CH₃ torsion in methylarsine: the A–E splitting

The CH₃ group of methylarsine (SMILES C[AsH2]) turns about its C–As bond. In cm⁻¹, on 2π-periodic functions,

H = −8.87 d²/dφ² + V, V = 528(1 − cos 3φ)/2 − 3(1 − cos 6φ)/2.

V was fitted to MP2/def2-TZVPP energies along a relaxed scan, and F = 8.87 comes from the reduced moment of inertia; the rounded numbers define H.

H mixes the waves exp(imφ) only within a class of m modulo 3. Let E_A and E_E be the lowest levels for m ≡ 0 and m ≡ 1, and bound δ = E_E − E_A. All claims are about this model, not about experiment.

Bounds, including derived ones, are rounded outwards (lower ones down, upper ones up). Widths, ratios and the difference of two Ritz values come from the printed numbers.

With c = cos 3φ, V = 261 − 264c + 3c² ≥ 0. The positive function exp(bc) has local energy Hψ/ψ = V + 79.83(bc − b²(1 − c²)). At b = 1.14 that is 157.2529 − 172.9938c + 106.7471c², least at c = 0.810, so by Barta's inequality both levels are at least 87.16.

In plane waves the diagonal is 8.87m² + 262.5, and m is coupled to m ± 3 by −132 and to m ± 6 by 0.75. For E_E keep the 3 waves m = −2, 1, 4, whose diagonal entries are 297.98, 271.37, 404.42. The lowest eigenvector of this block is about (0.550, 0.760, 0.346), and gives E_E ≤ 115.9.

Since V ≥ 0 and E_E ≤ 115.9, on the omitted waves H − E_E is at least the diagonal matrix 8.87m² − 115.9, which is 105.85 at m = −5, 318.73 at m = 7, 451.78 at m = −8 and 771.1 at m = 10, and larger beyond. Eliminating them (a Schur complement) therefore takes at most Σₘ H_am H_mb/(8.87m² − 115.9) from the block, as a matrix in a and b. The corners lose 132²/105.85 + 0.75²/451.78 = 164.61 at m = −2 and 132²/318.73 + 0.75²/771.1 = 54.668 at m = 4; the off-diagonal entries beside them lose −0.935 and −0.311, and the diagonal loses 0.00708 at m = 1. With 37.5 subtracted from its diagonal, the lowered block has the positive pivots 95.87, 54.68, 0.012. So E_E ≥ 37.5.

Keeping more waves of least |m| in each class gives:

waves | E_A | E_E | δ | width/final δ | time
1 | ≤ 262.5 | ≤ 271.4 | no bound | – | <1 ms
3 | [74.7, 111.9] | [37.5, 115.9] | [−75, 42] | 2400 | 6 ms
5 | [96.21, 97.10] | [95.9, 97.7] | [−1.2, 1.5] | 54 | 20 ms
7 | [96.4755, 96.4856] | [96.521, 96.548] | [0.035, 0.073] | 0.77 | 30 ms
9 | [96.477351, 96.477398] | [96.52699, 96.52716] | [0.04959, 0.04981] | 0.0044 | 50 ms
11 | [96.47735657, 96.47735668] | [96.52702078, 96.52702121] | [0.04966410, 0.04966464] | 1.1×10⁻⁵ | 70 ms

With 1 wave the omitted floor, 79.83 at |m| = 3, is not above the rounded upper bound 262.5, so E_A has no Schur bound. Barta's bound misses E_A by 9.3, or 190 times δ, and the Schur bound overtakes it with 5 waves. The two levels' brackets separate with 7 waves. The difference of two Ritz values is no bound: with 5 waves it is 0.60. For methylarsine the splitting is 1.4888 to 1.4890 GHz, 0.00560 of the free rotor's value 8.87 cm⁻¹.

Changing one thing at a time:

change | waves | E_A | δ | lower end/0.04966410
CD₃ (F = 6.26) | 13 | [81.783, 81.784] | [0.006576, 0.006577] | 0.132
CT₃ (F = 5.39) | 13 | [76.134, 76.135] | [0.002469, 0.002471] | 0.0497
cos 6φ term dropped | 11 | [97.342, 97.343] | [0.0488208, 0.0488216] | 0.983
coefficient 528 lowered to 450 | 11 | [88.483, 88.484] | [0.09617, 0.09618] | 1.94
coefficient 528 raised to 610 | 11 | [104.24, 104.25] | [0.02581, 0.02582] | 0.520

Without the term in cos 6φ H is Mathieu's operator with q = 528/79.83 ≈ 6.61405. The deep-well formula 478.98·√(2/π)·q^(3/4)·exp(−4√q) gives 0.05370, which is 1.10 times the certified 0.0488208.

Gaps and ratios use the printed bounds unless stated. Intermediate decimals and uncertified values are each rounded from full precision. The final splitting is the row with 11 waves.